Frustrating spins 1 on a 7-site fragment of the face-centred cubic lattice

All 7 sites have spin s = 1. H = Σ J Sᵢ·Sⱼ over 10 bonds:
J = 1 on 1–5, 2–4, 2–5, 2–6, 2–7, 3–6
J = x on 4–5, 4–6, 5–7, 6–7
As x rises from 0, bound the first point x* at which the ground state's total spin changes.

Bounds are rounded outwards (lower ones down, upper ones up), and the intercepts and slopes of the states' lines are rounded up. Percentages come from the printed bounds.

Write H = A + xB. For x ≤ 0, Lieb–Mattis applies to the sublattices {1,2,3} and {4,5,6,7}, of spins 3×1 = 3 and 4×1 = 4, so S = 1. Let E be the lowest energy with S = 1, and F that of the other 7 sectors. Certified diagonalization (<0.1 s) gives, at x = 0:
S | multiplets | energy ≥ | slope ⟨B⟩ ≤
0 | 36 | −7.248 | 1.722
1 | 91 | −8.177 | 3.177
2 | 105 | −7.592 | 3.008
3 | 84 | −6.696 | 2.967
4 | 49 | −5.148 | 3.402
The 3 sectors left out have energy ≥ −3.238.

Split B into solvable pieces, with S(…) summing spins:
  S(4,7)·S(5,6) ≥ −2×(2 + 1) = −6
So B ≥ −6. By Weyl, F ≥ −7.592 − 6x while E's state at x = 0 gives E ≤ −8.176 + 3.177x, so x* ≥ 0.584/9.177 ≥ 0.0636.

E and F are concave, so they lie above their chords and below their states' lines ⟨A⟩ + x⟨B⟩. The spin holds while one of E's lines is under F's chords, and has changed once one of F's lines is under E's chords. A coarse scan first finds the spin changed at x = 1, so start there.
x = 1: E ≥ −8.831 with line −4.867 − 3.962x, and F ≥ −8.884 (S = 2) with line −4.594 − 4.288x.
  −8.176 + 3.177x minus F's chord is −0.584 at 0 and 3.885 at 1, so x* ≥ 1×0.584/4.469 ≥ 0.13.
  −4.594 − 4.288x minus E's chord is 3.583 at 0 and −0.051 at 1, so x* ≤ 1×3.583/3.634 ≤ 0.99.
x = 0.5: E ≥ −7.412 with line −6.851 − 1.12x, and F ≥ −7.155 (S = 2) with line −6.115 − 2.076x.
  −8.176 + 3.177x minus F's chord is −0.584 at 0 and 0.5675 at 0.5, so x* ≥ 0.5×0.584/1.1515 ≥ 0.25.
  −4.594 − 4.288x minus E's chord is 0.674 at 0.5 and −0.051 at 1, so x* ≤ 0.5 + 0.5×0.674/0.725 ≤ 0.97.
x = 0.4: E ≥ −7.358 with line −7.385 + 0.071x, and F ≥ −7 (S = 2) with line −6.616 − 0.956x.
  [0, 0.4] is safe: at worst, where two of E's lines meet at 0.791/3.106, −7.366 < −7.216.
  [0.4, 0.5] is safe: at worst, at 0.5, −7.411 < −7.155.
  −6.851 − 1.12x minus F's chord is −0.256 at 0.5 and 0.913 at 1, so x* ≥ 0.5 + 0.5×0.256/1.169 ≥ 0.60.
x = 0.8: E ≥ −8.107 with line −5.53 − 3.219x, and F ≥ −8.074 (S = 2) with line −5.058 − 3.768x.
  [0.5, 0.8] is safe: at worst, where two of E's lines meet at 1.321/2.099, −7.555 < −7.552.
  −5.53 − 3.219x minus F's chord is −0.0312 at 0.8 and 0.135 at 1, so x* ≥ 0.8 + 0.2×0.0312/0.1662 ≥ 0.837.
  −4.594 − 4.288x minus E's chord is 0.0826 at 0.8 and −0.051 at 1, so x* ≤ 0.8 + 0.2×0.0826/0.1336 ≤ 0.924.
x = 0.9: E ≥ −8.4501 with line −5.1829 − 3.63x, and F ≥ −8.4656 (S = 2) with line −4.8097 − 4.062x.
  −5.1829 − 3.63x minus F's chord is −0.0129 at 0.8 and 0.0157 at 0.9, so x* ≥ 0.8 + 0.1×0.0129/0.0286 ≥ 0.845.
  −4.8097 − 4.062x minus E's chord is 0.0477 at 0.8 and −0.0154 at 0.9, so x* ≤ 0.8 + 0.1×0.0477/0.0631 ≤ 0.876.
x = 0.86: E ≥ −8.3079 with line −5.3179 − 3.4765x, and F ≥ −8.3053 (S = 2) with line −4.9046 − 3.9541x.
  [0.8, 0.86] is safe: at worst, at 0.86, −8.307 < −8.306.
  −5.3179 − 3.4765x minus F's chord is −0.00239 at 0.86 and 0.01885 at 0.9, so x* ≥ 0.86 + 0.04×0.00239/0.02124 ≥ 0.8645.
  −4.9046 − 3.9541x minus E's chord is 0.002774 at 0.86 and −0.01319 at 0.9, so x* ≤ 0.86 + 0.04×0.002774/0.015964 ≤ 0.8670.

So 0.8645 ≤ x* ≤ 0.8670. The width is 0.29% of the lower end, and Weyl's bound reached 7.4% of that end. To first order in x, S = 0 would cross at (−7.248 + 8.177)/(3.177 − 1.722) ≈ 0.638. Classical spins start to cant near 0.250. Further diagonalization finds a ground state with S = 2 at x = 0.869, 1, 1.5, 2 and 3; S = 1 at x = 5 and 10.